Bounds on the magnetization curve of the spin-1 Heisenberg antiferromagnet on the stacked honeycomb lattice, J = (1, 1)

Spins 1 sit on the infinite stacked honeycomb lattice (identical layers directly above each other). Its 3D cell has two sites (A1, A2), and A2(−1,0,0) is A2 shifted by (−1,0,0) cells. Each cell's five bonds form two symmetry classes:
class 1, J₁ = 1: A1–A2, A1–A2(−1,0,0), A1–A2(0,−1,0) (in a layer, making sheets)
class 2, J₂ = 1: A1–A1(0,0,1), A2–A2(0,0,1) (between layers, making chains)
H = Σ J Sᵢ·Sⱼ − h Σ Sᶻᵢ counts each bond once, with ħ = 1. Bound the ground-state energy per site e at every h ≥ 0, and the field h* at which all spins become polarized.

Decimal bounds and ranges are rounded outwards (lower ends down, upper ends up). Gaps come from the rounded bounds.

Let c₁, c₂ be the mean of ⟨S·S⟩ over each class, and m that of ⟨Sᶻ⟩. Then e = (3/2)c₁ + c₂ − hm. A piece with total spin T has Tᶻ ≤ T, so any rising line under its levels, plotted against T, is an operator inequality in Tᶻ. Averaged over the piece's symmetry copies, it holds for these means in any state. S₁, S₂, … are a piece's spins as listed, and a sum of spins shares its letter with its quantum number.

The bond A1–A2 has levels −2, −1, 1 at T = 0, 1, 2, so c₁ ≥ max[−2, 2m − 2, 4m − 3].
The bond A1–A1(0,0,1) likewise gives c₂ ≥ max[−2, 2m − 2, 4m − 3].
(a) On the square {A1, A2(0,0,1), A2, A1(0,0,1)} (opposite corners first), K = S₁+S₂, L = S₃+S₄ and T = K+L give K·L = (1/2)T(T+1) − (1/2)L(L+1) − (1/2)K(K+1). Its lowest level for each T is −6, −5, −3, 0, 4 at T = 0, 1, 2, 3, 4, and Tᶻ averages to 4m. So
  2c₁ + 2c₂ ≥ max[−6, 4m − 6, 8m − 7, 12m − 9, 16m − 12].
(b) On the five-arm star {A1, A2, A1(0,0,1), A1(0,0,−1), A2(−1,0,0), A2(0,−1,0)}, K = S₂+…+S₆ and T = S₁+K give S₁·K = (1/2)T(T+1) − (1/2)K(K+1) − 1. Its lowest level for each T is −2, −3, −4, −5, −6, −1, 5 at T = 0, 1, 2, 3, 4, 5, 6, and Tᶻ averages to 6m. So
  3c₁ + 2c₂ ≥ max[−6, 30m − 26, 36m − 31].

Minimizing e under these, with c₁ ≤ 1, c₂ ≤ 1 and |m| ≤ 1, gives a broken line:
h | optimal c₁, c₂ | optimal m | e ≥
0 to 5 | −7/5, −9/10 | 3/10 | −3 − (3/10)h
5 to 8 | −1, −1/2 | 1/2 | −2 − (1/2)h
8 to 10 | 0, 0 | 3/4 | −(3/4)h
above 10 | 1, 1 | 1 | 5/2 − h
As e is concave in h, and its slope is at least −1, only the corners need proof, each by a positive combination of the inequalities:
  h = 0: e = (1/2)(3c₁ + 2c₂) ≥ −3
  h = 5: e = (1/2)(c₁ − 2m) + (c₁ + c₂ − 4m) ≥ −1 − 7/2 = −9/2
  h = 8: e = (1/2)(c₁ − 4m) + (c₁ + c₂ − 6m) ≥ −3/2 − 9/2 = −6
  h = 10: e = (3/2)(c₁ − 4m) + (c₂ − 4m) ≥ −9/2 − 3 = −15/2

Trial states give upper bounds. In the cone state the spins have azimuth 0° at A1, 180° at A2, advancing by 0°, 0° and 180° per cell along the axes, and one polar angle θ. So e ≤ −(5/2) sin²θ + (5/2) cos²θ − h cos θ, which is least at cos θ = (1/10)h, up to 1.
State 1 has all spins up: c₁ = 1, c₂ = 1 and m = 1, so e ≤ 5/2 − h.

The pieces are added one at a time below. Gaps are relative to 2.500, the size of the trial energy at h = 0. The last column is what the inequalities allow once e is at most the trial energy, before that is rounded.
h | e ≥ from bonds | with (a) | with (b) | e ≤ | gap | m over its saturated value
0 | −5.000 | −4.000 | −3.000 | −2.500 (cone) | 20% | ≤ 0.40
2 | −5.000 | −4.000 | −3.600 | −2.700 (cone) | 36% | ≤ 0.55
4 | −5.000 | −4.250 | −4.200 | −3.300 (cone) | 36% | 0.07 to 0.68
6 | −5.500 | −5.000 | −5.000 | −4.300 (cone) | 28% | 0.21 to 0.80
8 | −6.500 | −6.000 | −6.000 | −5.700 (cone) | 12% | 0.40 to 0.90

Above h = 10 the lower bound equals the polarized state's energy, so h* ≤ 10. The cone is lower than that state up to h = 10. So h* = 10 exactly.